Sturmian bounds for He₈H₈²³⁺ as an octagonal prism

Nuclei 1–8 (charge 1) are at height z = 0.2, 0.65 from the z axis, at azimuths 0°, 45°, …, 315°; nuclei 9–16 (charge 2) are at height z = −0.2, 0.65 from the z axis, at azimuths 0°, 45°, …, 315°. They are held fixed. An electron in ℝ³, at distances r₁, …, r₁₆ from them, has H = −½Δ − 1/r₁ − … − 1/r₈ − 2/r₉ − … − 2/r₁₆ in atomic units. We enclose its ground energy E.

Bounds are rounded outwards (lower ones down, upper ones up), and the ratios Mv/v up for E's lower bound and down for its upper one. Gaps and percentages of −E come from the printed bounds.

The point group C₈v makes the sites within {1–8} and {9–16} equivalent. The table gives the distances Rᵢⱼ, the potential of the other charges Zⱼ, and ⟨H⟩ (rounded up) in each nucleus's own 1s orbital. Distances, overlaps and matrices are shown rounded, but used unrounded.
site | to 1–8 | to 9–16 | Σ Zⱼ/Rᵢⱼ | 1s energy
1 | 0.497 (×2), 0.919 (×2), 1.20 (×2), 1.3 | 0.4, 0.638 (×2), 1.002 (×2), 1.27 (×2), 1.36 | 28.5 | −17.7
9 | 0.4, 0.638 (×2), 1.002 (×2), 1.27 (×2), 1.36 | 0.497 (×2), 0.919 (×2), 1.20 (×2), 1.3 | 27.2 | −24.9
Site 9 gives E ≤ −24.9, and merging all 24 units of charge gives E ≥ −288.

In the inner product of −½Δ + k²/2, k/rᵢ = Σₙ Pᵢₙ/n, where Pᵢₙ projects on the n² Sturmians of shell n about site i (hydrogen orbitals, all with exponent k). So H ≥ −k²/2 exactly when K = Σ ZᵢPᵢₙ/n is at most k (Birman–Schwinger). Past shell N, replacing 1/n by 1/(N+1) raises K and gives a lower bound on E, while replacing it by 0 gives an upper bound. As Σₙ Pᵢₙ = 1, either leaves a finite matrix.

For N = 1, K ≤ 12 + ½Σ ZᵢPᵢ₁, and that sum's nonzero eigenvalues are those of Mᵢⱼ = S(Rᵢⱼ)Zⱼ, with the overlap S(R) = (1+kR)e^(−kR). For a positive v, the top one lies between the least and greatest (Mv)ᵢ/vᵢ (Collatz–Wielandt). At k = 13.2, S(0.4) = 0.032, S(0.497) = 0.011, S(0.638) = 0.0021 and the rest are under 0.0005. Here are M, with its columns summed over equivalent sites, and a v:
M | 1–8 | 9–16 | v | Mv/v
1 | 1.021 | 0.072 | 1 | 1.094
9 | 0.036 | 2.043 | 1 | 2.080
So K ≤ 12 + 2.080/2 ≤ 13.2, and E ≥ −87.12.
For the upper bound, K ≥ Σ ZᵢPᵢ₁. At k = 4.5, S(0.4) = 0.463, S(0.497) = 0.345, S(0.638) = 0.219, S(0.919) = 0.082, S(1.002) = 0.061, S(1.20) = 0.029, S(1.27) = 0.022, S(1.3) = 0.020 and S(1.36) = 0.016. Here are M, with its columns summed over equivalent sites, and a v:
M | 1–8 | 9–16 | v | Mv/v
1 | 1.932 | 2.165 | 2 | 5.179
9 | 1.083 | 3.864 | 3 | 4.585
So K reaches 4.585 ≥ 4.5, and E ≤ −10.125.

More shells, with k tuned, give these bounds in interval arithmetic. Only functions invariant under C₈v are needed, as the ground state is positive.
N | functions | tail 24/(N+1) | lower | upper | gap/(−E) | time
1 | 2 | 12 | −84.9 | −10.5 | 234% | 20 ms
2 | 8 | 8 | −46.1 | −17.2 | 91% | 30 ms
3 | 20 | 6 | −35.7 | −23.0 | 40% | 30 ms
4 | 40 | 24/5 | −32.8 | −27.7 | 16% | 30 ms
6 | 112 | 24/7 | −31.85 | −31.28 | 1.8% | 40 ms
8 | 240 | 8/3 | −31.78 | −31.66 | 0.38% | 0.1 s
12 | 728 | 24/13 | −31.755 | −31.730 | 0.079% | 0.7 s
16 | 1632 | 24/17 | −31.750 | −31.738 | 0.038% | 3.8 s
17 | 1938 | 4/3 | −31.7488 | −31.7392 | 0.030% | 5.9 s
From N = 8 to 17 the gap falls like N^−3.4. The upper bound passes site 9's −24.9 by N = 4. An uncertified Ritz calculation in 588 Gaussians gives −31.7413.

A cut only misprices the weight beyond it. Here, uncertified, are the N = 17 trial state's weights ⟨Pᵢₙ⟩ in percent, the Gaussians' ⟨1/rᵢ⟩ = −∂E/∂Zᵢ, and the same derivative of the N = 2 lower bound.
site | n=1 | 2 | 3 | 4 | 5 | n>5 | ⟨1/rᵢ⟩ | at N=2
1 | 3.7 | 14.2 | 24.2 | 24.1 | 18.3 | 15.5 | 1.40 | 2.95
9 | 7.0 | 16.9 | 23.4 | 22.6 | 17.0 | 13.1 | 1.55 | 3.58
So ⟨−½Δ⟩ ≈ −31.74 + 8×1.40 + 16×1.55 ≈ 4.3. Cutting only some sites from 12 shells to 2 drops the lower bound from −31.76 to −38.57 for {9–16} (21% of −E) and −34.92 for {1–8} (10%).

Changing the charge of {9–16}, at N = 12:
charge | E
0.5 | [−14.1542, −14.1504]
1 | [−19.7420, −19.7362]
1.5 | [−25.634, −25.621]
2 | [−31.755, −31.730]
2.5 | [−38.062, −38.014]
3 | [−44.532, −44.445]
E is concave in it, with slope −8⟨1/r₉⟩. So the chords from 2 to 1.5 and 2.5 prove 1.5 ≤ ⟨1/r₉⟩ ≤ 1.59.